Pairing of 62 active spin-½ atoms in shells of a 2:1 oblate trap: quasi-spin bounds

Above two frozen levels, the model keeps five levels at ε = 0, 1, 2, 3, 4 (in model units), with room for 4, 6, 9, 12, 16 time-reversed pairs. Of the 62 spin-½ atoms, one in level 3 and one in level 5 stay unpaired (seniority 2), and their fixed energy 6 is left out. With p_j pairs in level j, and S₊ = Σ S_j₊ creating a pair in any state,
H = 2 p₂ + 4 p₃ + 6 p₄ + 8 p₅ − G S₊S₋, G = 0.04.
Bound the lowest energy E in this sector.

Bounds are rounded outwards (lower ones down, upper ones up), and the terms that go into them to the safe side. Gaps come from the printed numbers, unless stated otherwise.

Blocking leaves Ω = 4, 6, 8, 12, 15 places for 30 pairs. The levels are quasi-spins 2, 3, 4, 6, 15/2, with S_j₊S_j₋ = p_j(Ω_j − p_j + 1). The Fermi sea p = (4, 6, 8, 12, 0) gives E ≤ 116 − 0.04·(4·1 + 6·1 + 8·1 + 12·1) = 114.8. The total quasi-spin is ≤ 45/2, so its Casimir gives S₊S₋ ≤ 30·16 = 480 and E ≥ 116 − 0.04·480 = 96.8. The state φ that attains 480 fills each level to 2/3, and has energy (2/3)·236 − 19.2 ≤ 138.134.

Schur complement. The state φ draws 30 of 45 places without replacement, so its energy variance is (30·15/44)·[1544/45 − (236/45)²] ≤ 69.6162. Orthogonal to φ the quasi-spin is ≤ 43/2, so S₊S₋ ≤ 29·15 and H ≥ 116 − 0.04·435 = 98.6. With φ's energy rounded down, the lower root of (138.1333 − E)(98.6 − E) = 69.6162 gives E ≥ 96.911.

Pair vibrations (RPA). Close the lowest four levels, with 30 pairs and energy 116. Let b = S_j₋/√Ω_j above and S_j₊/√Ω_j below. Then b†b is at most the number of excitations and [b, b†] ≤ 1, so Bogoliubov's sum of squares for true bosons, if stable, still bounds H from below. Give the bosons the coupling 0.0318, and bound the other 0.0082 of G by the Casimir. The modes solve
4/z + 6/(z − 2) + 8/(z − 4) + 12/(z − 6) + 15/(8 − z) = 1/0.0318.
At z = 6.93 the left side is at most 0.577201 + 1.217039 + 2.730376 + 12.903226 + 14.018692 < 1/0.0318, so this chemical potential is stable, and the roots below that are ≤ 0.1087, 2.1737, 4.2603 and 6.93. Their shifts from the closed levels give the zero-point energy, so E ≥ 116 − (0.1087 − 0) − (2.1737 − 2) − (4.2603 − 4) − (6.93 − 6) − 0.0082·480 ≥ 110.591.

Two-level pieces. Write H as a sum of four pieces, each with one step of the spectrum and a share of G, so that E is at least the sum of their minima. With q pairs above level k, a piece is tridiagonal in q, for two quasi-spins that Perron–Frobenius makes maximal.
k | piece | quasi-spins | q | lowest ≥
1 | 2 q − 0.00004 S₊S₋ | 2, 41/2 | 26 to 30 | 51.9831
2 | 2 q − 0.00004 S₊S₋ | 5, 35/2 | 20 to 30 | 39.9867
3 | 2 q − 0.00808 S₊S₋ | 9, 27/2 | 12 to 27 | 22.1795
4 | 2 q − 0.03184 S₊S₋ | 15, 15/2 | 0 to 15 | −2.3341
Piece 1 has diagonal (51.9832, 53.98356, 55.98408, 57.98476, 59.9856) and off-diagonal −0.00004·(√1620, √2352, √2262, √1440). Shifted by −51.9831, its pivots are 0.000100, 1.97, 4.00, 6.00, 8.0 > 0.
Summing all four, E ≥ 111.815.

Cauchy–Schwarz. Here the hole ordering S₊S₋ = S₋S₊ + 15 does better. With weights w = 0.0223, 0.0464, 0.101, 0.342, 0.4883 of sum 1, S₋S₊ ≤ Σ S_j₋S_j₊/w_j, so H ≥ Σ f_j(p_j) − 0.6 with convex f_j:
f₁ = −(0.04/0.0223)(p + 1)(4 − p), increments −3.587, 0, 3.587, 7.175
f₂ = 2 p − (0.04/0.0464)(p + 1)(6 − p), increments −1.448, 0.276, 2.000, 3.724, 5.448, 7.172
f₃ = 4 p − (0.04/0.101)(p + 1)(8 − p), increments 1.624, 2.416, 3.208, 4.000, 4.792, 5.584, 6.376, 7.168
f₄ = 6 p − (0.04/0.342)(p + 1)(12 − p), increments 4.830, 5.064, 5.298, 5.532, …, 7.404
f₅ = 8 p − (0.04/0.4883)(p + 1)(15 − p), increments 6.935, 7.099, 7.263, 7.427, …, 9.229
The 30 smallest increments end at 7.172 (next: 7.175) and give p = (3, 6, 8, 11, 2), so E ≥ −7.1749 + 12 + 32 + 64.5964 + 12.8052 − 0.6 ≥ 113.626.

The projected BCS state (S₁₊ + 0.72 S₂₊ + 0.45 S₃₊ + 0.18 S₄₊ + 0.023 S₅₊)³⁰|blocked⟩/30! has a squared norm of about 5.64×10⁻²⁵, the t³⁰ coefficient of (1 + t)⁴ (1 + 0.5184 t)⁶ (1 + 0.2025 t)⁸ (1 + 0.0324 t)¹² (1 + 0.000529 t)¹⁵. It has ⟨p⟩ ≈ 3.99, 5.96, 7.86, 10.8, 1.42 and, from unrounded values, Σ 2ε_j⟨p_j⟩ ≤ 119.36717 and ⟨S₊S₋⟩ ≥ 133.26146, so E ≤ 119.36717 − 0.04·133.26146 ≤ 114.0368. Barta's least and greatest local energies Hψ/ψ for a converged ψ > 0 (2,195 components, 70 ms) give 113.9654 ≤ E ≤ 113.9655, with ⟨p⟩ ≈ 3.99, 5.96, 7.87, 10.9, 1.31. That upper bound is a gain of 0.8345 on the sea, of which this projected state misses 8.5%.

The column G = 0.04 gives the gap from each lower bound above to 113.9655, as a share of that gain. The other two use their own gains, and retuned, unrounded bounds.
method | G = 0.01 | G = 0.04 | G = 0.16 | time
Casimir | 26696% | 2057% | 83% | <1 ms
Schur | 33765% | 2044% | 69% | <1 ms
bosons | 1.2% | 404% | 48% | 70 ms
two-level pieces | 76% | 258% | 9.7% | 0.1 s
Cauchy–Schwarz | 0.089% | 41% | 17% | 0.1 s